A few dressed operators in place of all of T1 and T2: 5 electrons in 6 orbitals of AlGe at 5.45 Å

AlGe, with its nuclei 5.45 Å apart along z. We keep 5 electrons in 6 atom-centred combinations of ROHF/def2-TZVP orbitals of the doublet, and freeze the other 40. They are 1 = s(Al), 2 = px(Al), 3 = px(Ge), 4 = py(Ge), 5 = py(Al), 6 = pz(Al).

H = Σ h_pq E_pq + ½ Σ (pq|rs)(E_pq E_rs − δ_qr E_ps), where E_pq = a_p†a_q + b_p†b_q, and a and b annihilate up and down electrons. Our bounds are for this finite model, defined by these rounded integrals, with h_pq = h_qp, (pq|rs) = (qp|rs) = (rs|pq) and all others zero. All energies are in millihartree.
h11 = −1215, h22 = −939, h33 = −855, h44 = −857, h55 = −956, h66 = −970, h16 = −32, h23 = 14
(11|11) = 357, (11|22) = 305, (11|33) = 97, (11|44) = 95, (11|55) = 317, (11|66) = 317, (22|22) = 291, (22|33) = 97, (22|44) = 95, (22|55) = 268, (22|66) = 268, (33|33) = 332, (33|44) = 297, (33|55) = 95, (33|66) = 101, (44|44) = 341, (44|55) = 94, (44|66) = 99, (55|55) = 312, (55|66) = 277, (66|66) = 313
(12|12) = 64, (15|15) = 68, (16|16) = 68, (23|23) = 1, (25|25) = 17, (26|26) = 17, (34|34) = 19, (56|56) = 18
(11|16) = −1, (11|23) = −8, (11|45) = −1, (22|16) = 2, (22|23) = −6, (22|45) = −1, (33|16) = 14, (33|23) = −5, (44|16) = 14, (44|23) = −4, (55|16) = 1, (55|23) = −6, (55|45) = −1, (66|16) = 2, (66|23) = −5, (66|45) = −1
(12|13) = −3, (12|26) = 2, (12|36) = 1, (15|56) = 1, (16|23) = 1

Can we bound the energy E of the lowest doublet to within 0.5 with a few well-chosen sums of cubic operators? The variational 2-RDM (two-electron reduced density matrix) lower bound, or bootstrap, is a semidefinite program. Its unknowns are the one- and two-body moments (expectation values), and it minimizes ⟨H⟩ under conditions that the true state meets. The moments that it finds, the minimizer, need not be those of any state. They can be taken real, and averaged over spin rotations and the changes of orbitals' signs that leave H unchanged. For an open shell, averaging over rotations makes the program smaller but the bound weaker. We start with the sum rules ⟨N⟩ = 5, ⟨E_pq N⟩ = 5⟨E_pq⟩ and ⟨S²⟩ = ¾, and with ⟨O†O⟩ ≥ 0 for every O that removes two electrons (the P condition), adds two (Q) or moves one (G). The three-index conditions T1 and T2 are large, so we impose them only on a few chosen operators, such as eigenvectors of their matrices at the current minimizer. Each can give a separate inequality, or a row of a small matrix, which covers their combinations too. At each step we try further conditions, shortlist them by their results, and from that list keep the cheapest that meets the target, or else the cheapest that gains at least three quarters as much as the best.

For orbital 1, say, α1 = a1†a1, β1 = b1†b1, α1′ = 1 − α1, n1 = E11, m1 = 2 − n1, q1 = n1 − 1, S1 is its spin, and z1, s1 and d1 project on zero, single and double occupation. A configuration lists the number of electrons in each orbital. The upper bound comes from a truncated configuration-interaction (CI) trial state, here CI in the configurations 201101, 001121, 021101 and 210101, at −3345.68. Its main configurations, with their weights rounded down, are 201101 96.1%, 001121 1.9%, 021101 1.7%, 210101 0.08%. We build several such states with the help of full CI, which is affordable here, and pick one with a small error. Full CI also guides the search, by showing how much is left to gain. Numbers are computed in floating point unless they are called proved. Proved bounds are rounded outwards. Unproved energies and gains can be off by 1 in their last digit, as we round them so that they add up. Working uses the printed numbers, an expectation value given without working uses the unrounded moments, and a 0 may be a small number rounded.

Step 1. P, Q and G give −3353.19, which leaves a gap of 7.51. We show a few of the moments, rounded, in units of 10⁻⁴. We mostly pick ones that differ a lot from the trial state's, or that a test below depends on.
moment | meaning | trial state | minimizer
q6 | excess electrons in pz(Al) | 0 | −4106
s6 | pz(Al) singly occupied | 10000 | 5702
z1 | s(Al) empty | 375 | 707
S1·S6 | spin correlation of s(Al) and pz(Al) | 0 | 296
S2·S4 | spin correlation of px(Al) and py(Ge) | 2 | −2065
E51² | a pair from s(Al) to py(Al) | −2773 | −3067
E61² | a pair from s(Al) to pz(Al) | 0 | −1865
Against the trial state, the minimizer changes the terms of H that move no electrons by +7.4. Among the others, it saves most on moving a pair from s(Al) to pz(Al) (−12.7).

Erdahl's T1 condition is ⟨O†O + OO†⟩ ≥ 0 for any sum O of products of three annihilators. The three-body terms cancel. T2 is like T1, but for products of a creator followed by two annihilators.
We count one eigenvector for each spin multiplet, and mark the quartets with a star. T1's lowest eigenvalues are −434, −358, −266, −245, −226, −218, −204, −129, −123, −115, −114*, −93*. T2's lowest eigenvalues are −1169, −814, −655*, −636, −503*, −467, −419*, −399, −397, −376, −371, −370. The lowest eigenvector of T2 begins 0.59 a4†b4a3 − 0.32 a4†a4b3 − 0.31 a2†a3b2 − 0.31 a3†b3a3 + 0.30 a5†b5a3. These terms carry 73% of its weight, and on their own give ⟨O†O + OO†⟩ = −339.

To find the numbered tests, we scan thousands of simple three-index inequalities at the minimizer, and pick a few that it breaks, favouring short ones with a large estimated gain.

T2′ extends T2 by letting each of its two squares add its own single annihilators, on any of the same orbitals, to O.
(1) This tests the spins and occupations of s(Al) and pz(Al) with the T2′ operators u = a1E16 and v = m1a6, writing (u,v) for ⟨u†v + vu†⟩.
(u,u) = ⟨m1 − z1 − 2 S1·S6⟩ = 1471 − 707 − 2(296) = 172
(v,v) = ⟨m1 + 2 z1⟩ = 1471 + 2(707) = 2885
(u,v) = ⟨½ m1 + z1⟩ = ½(1471) + 707 = 1442.5
For O = 2u − v, (O,O) = 4(172) + 2885 − 4(1442.5) = −2197, which is impossible. The trial state gives 0.

Three sets in braces give the orbitals for each of O's three factors. Eigenvectors halfway to the trial state are taken at the mean of its moments and the minimizer's.
A condition's cost is its number of Lagrange multipliers: one for an equation or inequality, and r(r + 1)/2 for each spin block with r rows, which makes 2034 for P, Q and G. Its gain is the rise in the bound when we add it and solve again.
condition | cost | gain
lowest T1 eigenvector | 1 | 0.02
(1) with any coefficients | 3 | 0.63
10 lowest T1 eigenvectors as separate inequalities | 10 | 0.26
10 lowest T2 eigenvectors as separate inequalities | 10 | 0.18
20 lowest T2 eigenvectors as separate inequalities | 20 | 0.21
T1 on {1}{5}{2,3,6} | 27 | 1.51
10 lowest T2 eigenvectors halfway to the trial state as one matrix | 31 | 0.74
10 lowest T2 eigenvectors as one matrix | 34 | 0.18
10 lowest T1 eigenvectors as one matrix | 55 | 0.36
19 lowest T1 eigenvectors as one matrix | 130 | 0.57
T2′ on the commutators [H, a_p] | 171 | 0.47
We keep T1 on {1}{5}{2,3,6}, and the gap falls to 6.00.

Step 2.
moment | meaning | trial state | minimizer
s6 | pz(Al) singly occupied | 10000 | 4010
z1 | s(Al) empty | 375 | 684
S1·S5 | spin correlation of s(Al) and py(Al) | 0 | 147
S4·S6 | spin correlation of py(Ge) and pz(Al) | −5004 | 145
E61² | a pair from s(Al) to pz(Al) | 0 | −2456

T1's lowest eigenvalues are −627, −272, −257, −230, −221, −207, −176, −91, −82, −70, −66, −66*. T2's lowest eigenvalues are −1103, −632, −599, −569, −554, −449, −350*, −335, −316, −315*, −296, −271*. The lowest eigenvector of T2 begins 0.56 a3†a4b3 + 0.45 a4†b4a4 − 0.42 a6†b6a4 − 0.30 a3†b4a3 + 0.26 b3†b4b3. These terms carry 85% of its weight, and on their own give ⟨O†O + OO†⟩ = −188.

(2) This tests the spins and occupations of s(Al) and py(Al) with the T2′ operators u = b1†a1b5, v = α1′a5 and w = β1′a5.
(u,u) = ⟨α1β1′β5 + α1′β1β5′⟩ = ⟨½ m1 − z1 − ⅔ S1·S5⟩ = ½(1412) − 684 − ⅔(147) = −76, which is already impossible
(v,v) = ⟨α1′α5 + α1′α5′⟩ = ⟨½ m1⟩ = ½(1412) = 706
(w,w) = ⟨β1′α5 + β1′α5′⟩ = ⟨½ m1⟩ = ½(1412) = 706
(u,v) = ⟨−a1†b5†b1a5⟩ = ⟨⅔ S1·S5⟩ = ⅔(147) = 98
(u,w) = ⟨a1†b5†b1a5⟩ = ⟨−⅔ S1·S5⟩ = −⅔(147) = −98
(v,w) = ⟨α1′β1′⟩ = ⟨z1⟩ = 684
For O = 2u − v + w, (O,O) = 4(−76) + 706 + 706 − 4(98) + 4(−98) − 2(684) = −1044, which is impossible. The trial state gives 0.

To search for good orbitals for a type of condition, we estimate the gains of many choices, solve with up to three of the most promising, and list the best. Other candidates may just take the orbitals of a numbered test. In all we solve with 11 conditions, and list 10.
condition | cost | gain
(2) alone | 1 | 1.44
10 lowest T1 eigenvectors as separate inequalities | 10 | 0.06
10 lowest T2 eigenvectors as separate inequalities | 10 | 0.04
10 lowest T2 eigenvectors as one matrix | 39 | 0.04
10 lowest T2 eigenvectors halfway to the trial state as one matrix | 39 | 1.49
10 lowest T1 eigenvectors as one matrix | 55 | 0.09
10 lowest T1 eigenvectors halfway to the trial state as one matrix | 55 | 0.12
T1 on {3,4}{2,3,4}{3,4,5} | 115 | 0.48
20 lowest T2 eigenvectors as one matrix | 159 | 1.26
20 lowest T1 eigenvectors as one matrix | 174 | 0.21
We keep (2) alone, and the gap falls to 4.56.

Step 3.
moment | meaning | trial state | minimizer
s6 | pz(Al) singly occupied | 10000 | 4777
z1 | s(Al) empty | 375 | 612
S1·S6 | spin correlation of s(Al) and pz(Al) | 0 | 138
S4·S6 | spin correlation of py(Ge) and pz(Al) | −5004 | −317
E61² | a pair from s(Al) to pz(Al) | 0 | −2029

T1's lowest eigenvalues are −612, −281, −269, −243, −162, −159, −148, −133, −122, −116, −109, −107*. T2's lowest eigenvalues are −996, −608, −607, −585, −556, −355*, −348*, −315, −294, −275, −275*, −272. The lowest eigenvector of T2 begins 0.60 a3†a4b3 + 0.44 a4†b4a4 − 0.37 a6†b6a4 − 0.34 a3†b4a3 + 0.26 b3†b4b3. These terms carry 87% of its weight, and on their own give ⟨O†O + OO†⟩ = −204.

(3) This tests the spins and occupations of s(Al) and pz(Al) with the T2′ operators u = a1E16, v = m1a6 and w = E32a1.
(u,u) = ⟨m1 − z1 − 2 S1·S6⟩ = 1272 − 612 − 2(138) = 384
(v,v) = ⟨m1 + 2 z1⟩ = 1272 + 2(612) = 2496
(w,w) = ⟨½ m1 + ½ n2 − ½ m1n2 + ½ m1q3 − ½ n2q3 − 2 S2·S3⟩ = ½(1272) + ½(2715) − ½(1546) + ½(−68) − ½(−47) − 2(−1588) = 4386
(u,v) = ⟨½ m1 + z1⟩ = ½(1272) + 612 = 1248
(u,w) = ⟨E61E32⟩ = −716
(v,w) = ⟨½ E61E32⟩ = ½(−716) = −358
For O = 12u − 6v + w, (O,O) = 144(384) + 36(2496) + 4386 − 144(1248) + 24(−716) − 12(−358) = −43062, which is impossible. The trial state gives 209.

condition | cost | gain
lowest T1 eigenvector | 1 | 0.01
(3) with any coefficients | 6 | 0.98
10 lowest T1 eigenvectors as separate inequalities | 10 | 0.31
10 lowest T2 eigenvectors as separate inequalities | 10 | 0.07
10 lowest T2 eigenvectors as one matrix | 39 | 0.07
10 lowest T2 eigenvectors halfway to the trial state as one matrix | 39 | 0.74
T2 on {1,6}†{1}{2,6} | 46 | 1.57
10 lowest T1 eigenvectors as one matrix | 55 | 0.44
17 lowest T1 eigenvectors as one matrix | 123 | 0.53
20 lowest T2 eigenvectors as one matrix | 135 | 0.48
We keep T2 on {1,6}†{1}{2,6}, and the gap falls to 2.99.

Step 4.
moment | meaning | trial state | minimizer
q6 | excess electrons in pz(Al) | 0 | −3726
S2·S4 | spin correlation of px(Al) and py(Ge) | 2 | −2229
S4·S6 | spin correlation of py(Ge) and pz(Al) | −5004 | −212
E61² | a pair from s(Al) to pz(Al) | 0 | −1355
E21E36 | electrons from s(Al) to px(Al) and from pz(Al) to px(Ge) | 0 | −1455
Against the trial state, the minimizer changes the terms of H that move no electrons by +6.70. Among the others, it saves most on moving a pair from s(Al) to pz(Al) (−9.22).

T1's lowest eigenvalues are −870, −250, −245, −186, −173, −118, −105, −104, −81, −80, −73, −71. T2's lowest eigenvalues are −1285, −843, −821, −796, −681, −467*, −399*, −311, −289, −250*, −235, −231*. The lowest eigenvector of T2 begins 0.63 a3†a4b3 − 0.40 a6†b6a4 + 0.35 a4†b4a4 − 0.34 a3†b4a3 + 0.29 b3†b4b3. These terms carry 88% of its weight, and on their own give ⟨O†O + OO†⟩ = −480.

(4) This tests the amplitude for moving a pair from pz(Al) to px(Al) with the T1 operators u = a1a6b6, v = a1a2b2 and w = a2b3a6.
(u,u) = ⟨α1α6β6 + α1′α6′β6′⟩ = ⟨½ + ½ q6 − ½ s6 − ½ m1q6⟩ = 3
(v,v) = ⟨α1α2β2 + α1′α2′β2′⟩ = ⟨½ m1 + d2 − ½ m1n2⟩ = 106
(w,w) = ⟨α2β3α6 + α2′β3′α6′⟩ = ⟨¼ − ¼ q3 − ¼ q6 + ¼ n2q3 + ¼ n2q6 + ¼ q3q6 − ⅓ S2·S3 + ⅓ S2·S6 − ⅓ S3·S6⟩ = 4947
(u,v) = ⟨a2†b2†b6a6⟩ = ⟨½ E26²⟩ = 73
(u,w) = ⟨−a2†b3†b6a1⟩ = ⟨−⅓ E21E36 − ⅙ E31E26⟩ = 383
(v,w) = ⟨a6†b3†b2a1⟩ = ⟨⅙ E31E62 + ⅓ E61E32⟩ = −402
For O = 9u − 6v − w, (O,O) = 81(3) + 36(106) + 4947 − 108(73) − 18(383) + 12(−402) = −10596, which is impossible. The trial state gives 11360. Mixing in 10596/21956 ≈ 48% of the trial state would repair it, so alone it can close at most that much of the gap.

We solve with 11 conditions, and list 10.
condition | cost | gain
(4) alone | 1 | 0.08
10 lowest T1 eigenvectors as separate inequalities | 10 | 0.22
10 lowest T2 eigenvectors as separate inequalities | 10 | 0.25
19 lowest T1 eigenvectors as separate inequalities | 19 | 0.26
20 lowest T2 eigenvectors as separate inequalities | 20 | 0.26
10 lowest T2 eigenvectors as one matrix | 34 | 0.25
10 lowest T2 eigenvectors halfway to the trial state as one matrix | 39 | 0.39
10 lowest T1 eigenvectors as one matrix | 55 | 0.26
10 lowest T1 eigenvectors halfway to the trial state as one matrix | 55 | 0.33
T2 on {1,3}†{1,2}{1,6} | 126 | 0.57
We keep T2 on {1,3}†{1,2}{1,6}, and the gap falls to 2.42.

Step 5.
moment | meaning | trial state | minimizer
s6 | pz(Al) singly occupied | 10000 | 6944
q3q4 | excess electrons in px(Ge) times excess electrons in py(Ge) | 0 | −98
S4·S6 | spin correlation of py(Ge) and pz(Al) | −5004 | −1098
E61² | a pair from s(Al) to pz(Al) | 0 | −1076
E43E24 | electrons from px(Ge) to py(Ge) and from py(Ge) to px(Al) | −290 | 265

T1's lowest eigenvalues are −781, −236, −186, −181, −117*, −115, −81, −71, −67, −64*, −58, −54. T2's lowest eigenvalues are −1058, −760, −746, −717, −598, −300, −257*, −256, −234, −230, −206, −195*. The lowest eigenvector of T2 begins 0.63 a3†a4b3 + 0.39 a4†b4a4 − 0.34 a3†b4a3 − 0.33 a6†b6a4 + 0.29 b3†b4b3. These terms carry 86% of its weight, and on their own give ⟨O†O + OO†⟩ = −242.

(5) This tests the amplitude for moving an electron from px(Ge) to px(Al) with the T1 operators u = a2a3b4, v = a2b3a4 and w = a3b3a4.
(u,u) = ⟨α2α3β4 + α2′α3′β4′⟩ = ⟨¼ − ¼ q3 − ¼ q4 + ¼ n2q3 + ¼ n2q4 + ¼ q3q4 + ⅓ S2·S3 − ⅓ S2·S4 − ⅓ S3·S4⟩ = 1805
(v,v) = ⟨α2β3α4 + α2′β3′α4′⟩ = ⟨¼ − ¼ q3 − ¼ q4 + ¼ n2q3 + ¼ n2q4 + ¼ q3q4 − ⅓ S2·S3 + ⅓ S2·S4 − ⅓ S3·S4⟩ = 1378
(w,w) = ⟨α3β3α4 + α3′β3′α4′⟩ = ⟨½ − ½ s3 + ½ q3q4⟩ = 23
(u,v) = ⟨−a3†b4†b3a4⟩ = ⟨⅔ S3·S4⟩ = 1609
(u,w) = ⟨a2†b4†b3a4⟩ = ⟨⅙ E23 + ⅙ E23q4 + ⅓ E43E24⟩ = 150
(v,w) = ⟨−a2†a3 + a2†a3β3 + a2†a3α4⟩ = ⟨⅙ E23 − ½ E23m3 + ⅙ E23q4 − ⅙ E43E24⟩ = −57
For O = u − v − w, (O,O) = 1805 + 1378 + 23 − 2(1609) − 2(150) + 2(−57) = −426, which is impossible. The trial state gives 8.8.

We solve with 11 conditions, and list 10.
condition | cost | gain
lowest T1 eigenvector | 1 | 0.00
lowest T2 eigenvector | 1 | 0.00
(5) with any coefficients | 6 | 0.05
10 lowest T1 eigenvectors as separate inequalities | 10 | 0.12
10 lowest T2 eigenvectors as separate inequalities | 10 | 0.02
20 lowest T2 eigenvectors as separate inequalities | 20 | 0.05
10 lowest T1 eigenvectors as one matrix | 39 | 0.15
10 lowest T1 eigenvectors halfway to the trial state as one matrix | 46 | 0.24
10 lowest T2 eigenvectors as one matrix | 46 | 0.02
T2 on {1,2,3,4}†{4}{3,4,5} | 246 | 0.11
We keep the 10 lowest T1 eigenvectors halfway to the trial state as one matrix, and the gap falls to 2.18.

In one more step we solve with 11 conditions, but the one that we would keep narrows the gap by only 2%. We stop without it.

These five additions cost 246, and fall short of the target. Leaving out each addition in turn would lose 0.22, 0.41, 0.03, 0.53 and 0.24. For comparison, P, Q and G would leave 5.28 with all of T1 at a cost of 2695, or 1.22 with all of T2′ at a cost of 30201.

For the member of the multiplet with Sz = S, which S₊ annihilates, instead of the average over rotations, P, Q and G alone would cost 5772 and leave an energy gap of 7.26.

For the conditions that we kept, the Lagrange multipliers write H as a constant plus terms with nonnegative expectation values (a sum-of-squares certificate, too long to print). Rounding them and the trial state, checking in exact arithmetic and rounding the result outwards proves −3347.87 ≤ E ≤ −3345.68.
Evaluating the certificate in the trial state shows where the remaining gap is, rounded so as to add up: 0.65 in P, 0.81 in Q, 0.36 in G, 0.17 in T1 on {1}{5}{2,3,6}, 0.16 in T2 on {1,3}†{1,2}{1,6} and 0.03 in step 5's addition. The other conditions have under 0.01 each. Full CI gives −3345.81, so 0.13 of the gap is the trial state's own error.